Bazley's bounds for two particles in a one-dimensional trap, with Rydberg-dressed repulsion

Two particles in ℝ have H = ½(p₁² + p₂² + r₁² + r₂²) + V in oscillator units, with V = 20/(64 + r⁶) at distance r. E is the lowest level with even relative parity (as for bosons) and an unexcited centre of mass.

Bounds are rounded outwards (lower ones down, upper ones up). Gaps come from the printed numbers.

Write the state as f(r) times the free exp(−r²/4). On f, H = 1 + K + V, and means ⟨…⟩ have the weight exp(−r²/2). Here Krᵏ = k rᵏ − k(k − 1) rᵏ⁻², so Kr² = −2 + 2r². ⟨Krᵏ⟩ = 0 gives ⟨r²⟩ = 1, ⟨r⁴⟩ = 3, ⟨r⁶⟩ = 15, ⟨r⁸⟩ = 105 and ⟨r¹⁰⟩ = 945.

K has eigenfunctions f₀ = 1 and f₁ = 1 − r², at 0 and 2, and ⟨f₁²⟩ = ⟨1 − 2r² + r⁴⟩ = 1 − 2 + 3 = 2. If P projects on the first n, Schwarz's inequality gives Bazley's V ≥ P(PV⁻¹P)⁻¹P. K plus this smaller operator is an n × n matrix with all other levels untouched, so its levels are lower bounds. V⁻¹ = (64 + r⁶)/20 needs
⟨f₀|64 + r⁶|f₀⟩ = ⟨64 + r⁶⟩ = 64 + 15 = 79
⟨f₀|64 + r⁶|f₁⟩ = ⟨64 − 64r² + r⁶ − r⁸⟩ = 64 − 64 + 15 − 105 = −90
⟨f₁|64 + r⁶|f₁⟩ = ⟨64 − 128r² + 64r⁴ + r⁶ − 2r⁸ + r¹⁰⟩ = 878.
Normalized, V⁻¹ ≈ [[3.950, −3.182], [−3.182, 21.95]], which is inverted before rounding.
n = 1 gives the level 20/79 ≈ 0.253 < 2, so E − 1 ≥ 0.253.
For n = 2, inverting and adding K gives [[0.2866, 0.0416], [0.0416, 2.0516]], with lowest eigenvalue 1.1691 − √(0.8825² + 0.0416²) ≈ 0.286 < 4, so E − 1 ≥ 0.285.

Rayleigh–Ritz in the same functions gives upper bounds. Here are the bounds on E − 1, with gaps relative to V's shift of this level, about 0.289.
n | lower | upper | gap
1 | 0.253 | 0.291 | 13%
2 | 0.2856 | 0.2896 | 1.4%
4 | 0.2877 | 0.2895 | 0.62%
8 | 0.289400 | 0.289487 | 0.030%
16 | 0.2894800 | 0.2894856 | 0.0019%
32 | 0.289485489 | 0.289485529 | 1.4×10⁻⁵%
Inner projections and Rayleigh–Ritz on 24 powers of r, odd ones included (0.34 s), give 0.289485509 ≤ E − 1 ≤ 0.289485529. Altogether 1.289485509 ≤ E ≤ 1.289485529.